Casimir inequalities for the spin-(3/2, ½, 3/2) Heisenberg three-leg triangular strip

Each cell n ∈ ℤ has spins aₙ, bₙ and cₙ of lengths 3/2, ½ and 3/2 (ħ = 1), and

H = Σₙ [2 (aₙ·aₙ₊₁ + bₙ·bₙ₊₁ + cₙ·cₙ₊₁) + 3 (aₙ·bₙ + bₙ·cₙ + bₙ·aₙ₊₁ + cₙ·bₙ₊₁)].

Bound the ground-state energy per cell, e, in exact rationals by adding angular momenta.

Bounds are rounded outwards (lower ones down, upper ones up), but a fraction's decimal after ≈ is rounded to the nearest. The gap and percentages come from the printed bounds.

Averaged over n, let x = ⟨aₙ·aₙ₊₁ + cₙ·cₙ₊₁⟩/2, y = ⟨bₙ·bₙ₊₁⟩ and z = ⟨aₙ·bₙ + bₙ·cₙ + bₙ·aₙ₊₁ + cₙ·bₙ₊₁⟩/4, so that e = 4x + 2y + 12z. A block here is two groups of spins, with one coupling inside each and one between them. The pairs in a group of total length A add up to [A(A + 1) − Σs(s + 1)]/2, and groups of lengths A ≥ B have a scalar product in [−B(A + 1), AB]. A block's lowest level, averaged over its images under the lattice's symmetries, is a linear inequality on the means, and a linear program combines these.

Single bonds give x ≥ −15/4, y ≥ −3/4 and z ≥ −5/4, so e ≥ −15 − 3/2 − 15 = −63/2 = −31.5.

Blocks of three spins:
- (a₁ + b₁ + a₂)² ≥ 3/4 (spin ½ or more) puts its three pairs' sum at or above (3/4 − 2×15/4 − 3/4)/2, so x + 2z ≥ −15/4 (the last optimum had −25/4).
- With a₁ + a₂ of length 0, 1, 2 or 3, 4 b₁·(a₁ + a₂) + a₁·a₂ is at least 0 − 15/4 = −15/4, −4 − 11/4 = −27/4, −6 − 3/4 = −27/4 or −8 + 9/4 = −23/4, so x + 8z ≥ −27/4 (was −55/4).
- With b₁ + b₂ of length 0 or 1, 2 c₁·(b₁ + b₂) + 5 b₁·b₂ is at least 0 − 15/4 = −15/4 or −5 + 5/4 = −15/4, so 5y + 4z ≥ −15/4 (was −35/4).
Then e = (18/5)(x + 2z) + (2/5)(x + 8z) + (2/5)(5y + 4z) ≥ −27/2 − 27/10 − 3/2 = −177/10 = −17.7. An optimal point is x = −11/4, y = −7/20, z = −1/2.

Blocks of four spins:
- With b₁ + b₂ of length 0 or 1, (b₁ + b₂)·(c₁ + a₂) + 4 b₁·b₂ is at least 0 − 3 = −3 or −4 + 1 = −3, so y + z ≥ −3/4 (was −17/20).
Then e = (11/3)(x + 2z) + (1/3)(x + 8z) + 2(y + z) ≥ −55/4 − 9/4 − 3/2 = −35/2 = −17.5. An optimal point is x = −11/4, y = −1/4, z = −1/2. Such blocks of five or six gain nothing in x, y and z alone.

Bring in the uncoupled p = ⟨aₙ·bₙ₊₁ + bₙ·cₙ₊₁ + bₙ·aₙ₊₂ + cₙ·bₙ₊₂⟩/4 and q = ⟨aₙ·aₙ₊₂ + cₙ·cₙ₊₂⟩/2, which must cancel in the end:
- With a₁ + a₂ + b₂ of length ½, 3/2, 5/2 or 7/2, 5 b₁·(a₁ + a₂ + b₂) + a₁·a₂ + a₁·b₂ + a₂·b₂ is at least −15/4 − 15/4 = −15/2, −25/4 − 9/4 = −17/2, −35/4 + 1/4 = −17/2 or −45/4 + 15/4 = −15/2, so x + 5y + 11z + p ≥ −17/2.
- With a₁ + b₁ + b₂ + a₃ of length 0, 1, 2, 3 or 4, 2 a₂·(a₁ + b₁ + b₂ + a₃) + a₁·b₁ + a₁·b₂ + a₁·a₃ + b₁·b₂ + b₁·a₃ + b₂·a₃ is at least −9/2, −17/2, −21/2, −21/2 or −19/2, so 4x + y + 6z + 2p + q ≥ −21/2.
- With a₁ + b₁ and b₂ + a₃ of lengths (1, 1), (1, 2), (2, 1) or (2, 2), −2 (a₁ + b₁)·(b₂ + a₃) + a₁·b₁ + 2 b₂·a₃ is at least −2 − 5/4 − 5/2 = −23/4, −4 − 5/4 + 3/2 = −15/4, −4 + 3/4 − 5/2 = −23/4 or −8 + 3/4 + 3/2 = −23/4, so −2y + 3z − 4p − 2q ≥ −23/4.
- a₁·b₂ ≤ ½×3/2, so p ≤ 3/4.
Then e = (2/5)(x + 5y + 11z + p) + (212/245)(4x + y + 6z + 2p + q) + (34/245)(x + 8z) + (106/245)(−2y + 3z − 4p − 2q) − (2/5)p ≥ −17/5 − 318/35 − 459/490 − 1219/490 − 3/10 = −7943/490 ≈ −16.2102. An optimal point is x = −451/196, y = −163/980, z = −109/196, p = 3/4, q = 99/140.

Bring in the uncoupled r = ⟨cₙ·aₙ₊₁⟩ and t = ⟨aₙ·cₙ + cₙ·aₙ₊₂⟩/2, which must cancel in the end:
- With a₁ + b₁ + b₂ + a₃ of length 0, 1, 2, 3 or 4, 8 a₂·(a₁ + b₁ + b₂ + a₃) + 3 (a₁·b₁ + a₁·b₂ + a₁·a₃ + b₁·b₂ + b₁·a₃ + b₂·a₃) is at least −27/2, −61/2, −81/2, −87/2 or −87/2, so 16x + 3y + 22z + 6p + 3q ≥ −87/2.
- With b₁ + c₁ + a₂ + c₂ + a₃ of length ½, 3/2, 5/2, 7/2, 9/2, 11/2 or 13/2, 7 b₂·(b₁ + c₁ + a₂ + c₂ + a₃) + b₁·c₁ + b₁·a₂ + b₁·c₂ + b₁·a₃ + c₁·a₂ + c₁·c₂ + c₁·a₃ + a₂·c₂ + a₂·a₃ + c₂·a₃ is at least −51/4, −59/4, −63/4, −63/4, −59/4, −51/4 or −39/4, so 2x + 7y + 30z + 2p + 2r + 2t ≥ −63/4.
- With c₁ + c₂ + a₃ of length ½, 3/2, 5/2, 7/2 or 9/2, −5 b₁·(c₁ + c₂ + a₃) + c₁·c₂ + c₁·a₃ + c₂·a₃ is at least −13/2, −15/2, −15/2, −13/2 or −9/2, so x − 5z − 10p + r + t ≥ −15/2.
- Of the 16 choices of length for b₁ + a₂ + a₃ and c₁ + c₂, −30 (c₁ + c₂)·(b₁ + a₂ + a₃) + 14 (b₁·a₂ + b₁·a₃ + a₂·a₃) + 35 c₁·c₂ is least at (½, 0), (7/2, 2) and (7/2, 3), the first giving 0 − 105/2 − 525/4 = −735/4, so 49x − 16z − 16p − 60r − 60t ≥ −735/4.
Then e = (2684/13679)(16x + 3y + 22z + 6p + 3q) + (3024/13679)(2x + 7y + 30z + 2p + 2r + 2t) + (432/13679)(x − 5z − 10p + r + t) + (108/13679)(49x − 16z − 16p − 60r − 60t) + (6190/13679)(y + z) + (4026/13679)(−2y + 3z − 4p − 2q) ≥ −116754/13679 − 47628/13679 − 3240/13679 − 19845/13679 − 9285/27358 − 46299/27358 = −215259/13679 ≈ −15.7365.

All two-group blocks of up to six among seven consecutive spins (ordered a₁, b₁, c₁, a₂, …), with 9 unknowns, give e ≥ −15.7038 from 9 inequalities, a separate certificate that is not printed. The uncoupled p, q, r and t were picked with hindsight, by trying subsets of the means in this program's certificate.

From above, take products of blocks in which two groups at full length are coupled to their least total spin. The projection theorem gives the moments, and a bond between blocks has their product. Periods of 1, 2 and 3 cells were searched.
- Single spins, repeated every two cells: point a₁, c₁, b₂ up and b₁, a₂, c₂ down. Then x = −9/4, y = −1/4 and z = (−4×3/4 + 4×3/4)/8 = 0, so e ≤ −19/2 = −9.5.
- Pairs, repeated every two cells: couple c₁ with b₁ to total spin 1, pointing up, so that ⟨b₁·c₁⟩ = −5/4, ⟨cᶻ₁⟩ = 5/4 and ⟨bᶻ₁⟩ = −1/4; likewise c₂ with b₂, pointing down; point a₁ up and a₂ down. Then x = (−2×9/4 − 2×25/16)/4 = −61/32, y = −1/16 and z = (−2×3/8 − 2×5/4 + 2×3/8 + 2×5/16)/8 = −15/64, so e ≤ −169/16 = −10.5625.
- Up to four spins, repeated every two cells: couple a₁ + c₁ (spin 3) with b₁ to total spin 5/2, pointing up, so that, for example, ⟨a₁·b₁⟩ = −1, ⟨aᶻ₁⟩ = 10/7 and ⟨bᶻ₁⟩ = −5/14; likewise a₂ + c₂ with b₂, pointing down. Then x = −100/49, y = −25/196 and z = (−4×1 + 4×25/49)/8 = −12/49, so e ≤ −159/14 ≈ −11.3571.

Numerically, weighted clusters of 8 spins certify e ≥ −15.348 (0.3 s for the best cluster tried), and a matrix-product state of bond dimension 32 certifies e ≤ −13.470 (2 s). The gap between the rational bounds −15.7038 (from all two-group blocks) and −159/14 is 4.35, about 32% of |e| ≈ 13.470.

The matrix-product state has x = −2.4842, y = −0.1919, z = −0.2625, p = 0.2637, q = 1.3131, r = −0.2810 and t = 0.4653 (uncertified). Its excess over −215259/13679, which includes its own error, is the sum of each inequality's slack times its multiplier:

inequality | slack | multiplier | product
16x + 3y + 22z + 6p + 3q ≥ −87/2 | 2.9236 | 2684/13679 | 0.5736
2x + 7y + 30z + 2p + 2r + 2t ≥ −63/4 | 2.4593 | 3024/13679 | 0.5437
x − 5z − 10p + r + t ≥ −15/2 | 3.8756 | 432/13679 | 0.1224
49x − 16z − 16p − 60r − 60t ≥ −735/4 | 50.9470 | 108/13679 | 0.4022
y + z ≥ −3/4 | 0.2956 | 6190/13679 | 0.1338
−2y + 3z − 4p − 2q ≥ −23/4 | 1.6653 | 4026/13679 | 0.4901

These products, from the rounded means, add up to 2.2658.

With coupling J on the z bonds, e = 4x + 2y + 4Jz. Keep to coupled pairs. Other blocks then matter too:
- a₂·(a₁ + a₃) ≥ −3/2×(3 + 1), so x ≥ −3.
- b₂·(b₁ + b₃) ≥ −½×(1 + 1), so y ≥ −1/2.

J | optimal x, y, z | e ≥
0 to 1/2 | −3, −1/2, −1/4 | −13 − J
1/2 to 5/2 | −3, −3/8, −3/8 | −51/4 − (3/2)J
5/2 to 8 | −11/4, −1/4, −1/2 | −23/2 − 2J